Three lower bounds compared for a hindered plane rotor

(a) A plane rotor has H = −d²/dθ² + V with V = (1/5) cos θ + (1/10) cos 2θ, on 2π-periodic functions and in units of its rotational constant. E₀ is its lowest energy. Bound E₀ by a solvable potential, by a factorization and by Temple's inequality.
(b) As in (a), with V = (1/5) cos θ + (1/2) cos 2θ.

Bounds are rounded outwards (lower ones down, upper ones up), and energy variances are rounded up. Gaps, percentages and ratios of misses come from the rounded numbers as printed.

(a) The ground state has no node, so work among states even in θ. With c = cos θ ∈ [−1, 1], V = c²/5 + c/5 − 1/10.

Without V, level n is n². Since
  V + 3/20 = c²/5 + c/5 + 1/20 = (1/5)(c + 1/2)² ≥ 0
min–max gives E₀ ≥ −3/20.

For real W(θ), integrating ‖ψ′ + Wψ‖² by parts gives H = A†A + U, with A = d/dθ + W and U = V + W′ − W². As A†A ≥ 0, E₀ ≥ inf U, and a number lies under U if the difference can be written with no negative term. With W = (bc + a) sin θ, U = b²c⁴ + 2abc³ + (a² − b² + 2b + 1/5)c² + (−2ab + a + 1/5)c − a² − b − 1/10, and inf U is largest near a = −0.178 and b = −0.107. For W = (−c/10 − 17/100) sin θ,
  W′ = −c²/5 − 17c/100 + 1/10 and W² = −c⁴/100 − 17c³/500 − 189c²/10000 + 17c/500 + 289/10000
  U = c⁴/100 + 17c³/500 + 189c²/10000 − c/250 − 289/10000
  U + 3/100 = (c + 1)[(c − 1/10)²(c/100 + 13/500) + 21/25000] ≥ 0
so E₀ ≥ −3/100 = −0.03.

Let E₁ be the next level in this sector. Without V, level n is n². Since
  V + 3/20 = c²/5 + c/5 + 1/20 = (1/5)(c + 1/2)² ≥ 0
min–max gives E₁ ≥ 1 − 3/20 = 17/20 > 4/5. If E₁ ≥ ρ, then (H − E₀)(H − ρ) ≥ 0, so a state of mean energy η < ρ and variance σ² gives Temple's bounds η − σ²/(ρ − η) ≤ E₀ ≤ η.

For ψ = 1 − c/4, Hψ = −c³/20 + 3c²/20 − c/40 − 1/10. Averaging over the normalized measure, ⟨cⁿ⁺²⟩/⟨cⁿ⟩ = (n + 1)/(n + 2) and odd moments vanish, so ⟨c²⟩ = 1/2, ⟨c⁴⟩ = 3/8 and ⟨c⁶⟩ = 5/16. Then
  ‖ψ‖² = ⟨c²/16 − c/2 + 1⟩ = 1/32 + 1 = 33/32
  (ψ, Hψ) = ⟨c⁴/80 − 7c³/80 + 5c²/32 − 1/10⟩ = 3/640 + 5/64 − 1/10 = −11/640
  ‖Hψ‖² = ⟨c⁶/400 − 3c⁵/200 + c⁴/40 + c³/400 − 47c²/1600 + c/200 + 1/100⟩ = 1/1280 + 3/320 − 47/3200 + 1/100 = 7/1280
so η = (−11/640)/(33/32) = −1/60 and σ² = (7/1280)/(33/32) − (1/60)² = 199/39600. Thus E₀ ≥ −1/60 − (199/39600)/(4/5 + 1/60) = −123/5390 > −0.0229.

So −0.0229 ≤ E₀ ≤ −0.0166, a gap of 4.8% of the zero-point energy (0.130). Numerically (uncertified) E₀ ≈ −0.01953. On the same scale the lower bounds −0.1500, −0.0300 and −0.0229 miss it by 100%, 8.1% and 2.6%, and the upper by 2.3%. Here Temple's inequality comes 0.01047/0.00337 ≈ 3.1 times closer than the factorization.

(b) With c = cos θ ∈ [−1, 1], V = c² + c/5 − 1/2.

Without V, level n is n². Since
  V + 41/80 = c² + c/5 + 1/80 = (c + 1/10)² + 1/400 ≥ 0
min–max gives E₀ ≥ −41/80.

With W = (bc + a) sin θ, U = b²c⁴ + 2abc³ + (a² − b² + 2b + 1)c² + (−2ab + a + 1/5)c − a² − b − 1/2, and inf U is largest near a = −0.125 and b = −0.469. For W = (−c/2 − 2/15) sin θ,
  W′ = −c² − 2c/15 + 1/2 and W² = −c⁴/4 − 2c³/15 + 209c²/900 + 2c/15 + 4/225
  U = c⁴/4 + 2c³/15 − 209c²/900 − c/15 − 4/225
  U + 1/12 = (1/4)(c² + 4c/15 − 1/2)² + 11/3600 ≥ 0
so E₀ ≥ −1/12 > −0.08334.

Without V, level n is n². Since
  V + 41/80 = c² + c/5 + 1/80 = (c + 1/10)² + 1/400 ≥ 0
min–max gives E₁ ≥ 1 − 41/80 = 39/80 > 12/25.

For ψ = 1 − 3c/20 − c²/5, Hψ = −c⁴/5 − 19c³/100 + 27c²/100 + c/8 − 1/10. Averaging over the normalized measure, ⟨cⁿ⁺²⟩/⟨cⁿ⟩ = (n + 1)/(n + 2) and odd moments vanish, so ⟨c²⟩ = 1/2, ⟨c⁴⟩ = 3/8, ⟨c⁶⟩ = 5/16 and ⟨c⁸⟩ = 35/128. Then
  ‖ψ‖² = ⟨c⁴/25 + 3c³/50 − 151c²/400 − 3c/10 + 1⟩ = 3/200 − 151/800 + 1 = 661/800
  (ψ, Hψ) = ⟨c⁶/25 + 17c⁵/250 − 451c⁴/2000 − 511c³/2000 + 217c²/800 + 7c/50 − 1/10⟩ = 1/80 − 1353/16000 + 217/1600 − 1/10 = −583/16000
  ‖Hψ‖² = ⟨c⁸/25 + 19c⁷/250 − 719c⁶/10000 − 763c⁵/5000 + 327c⁴/5000 + 211c³/2000 − 307c²/8000 − c/40 + 1/100⟩ = 7/640 − 719/32000 + 981/40000 − 307/16000 + 1/100 = 609/160000
so η = (−583/16000)/(661/800) = −583/13220 and σ² = (609/160000)/(661/800) − (583/13220)² < 0.00267. Thus E₀ ≥ −583/13220 − 0.00267/(12/25 + 583/13220) > −0.04920.

So −0.04920 ≤ E₀ ≤ −0.04409, a gap of 1.1% of the zero-point energy (0.465). Numerically (uncertified) E₀ ≈ −0.044685. On the same scale the lower bounds −0.51250, −0.08334 and −0.04920 miss it by 101%, 8.3% and 0.97%, and the upper by 0.13%. Here Temple's inequality comes 0.038655/0.004515 ≈ 8.6 times closer than the factorization.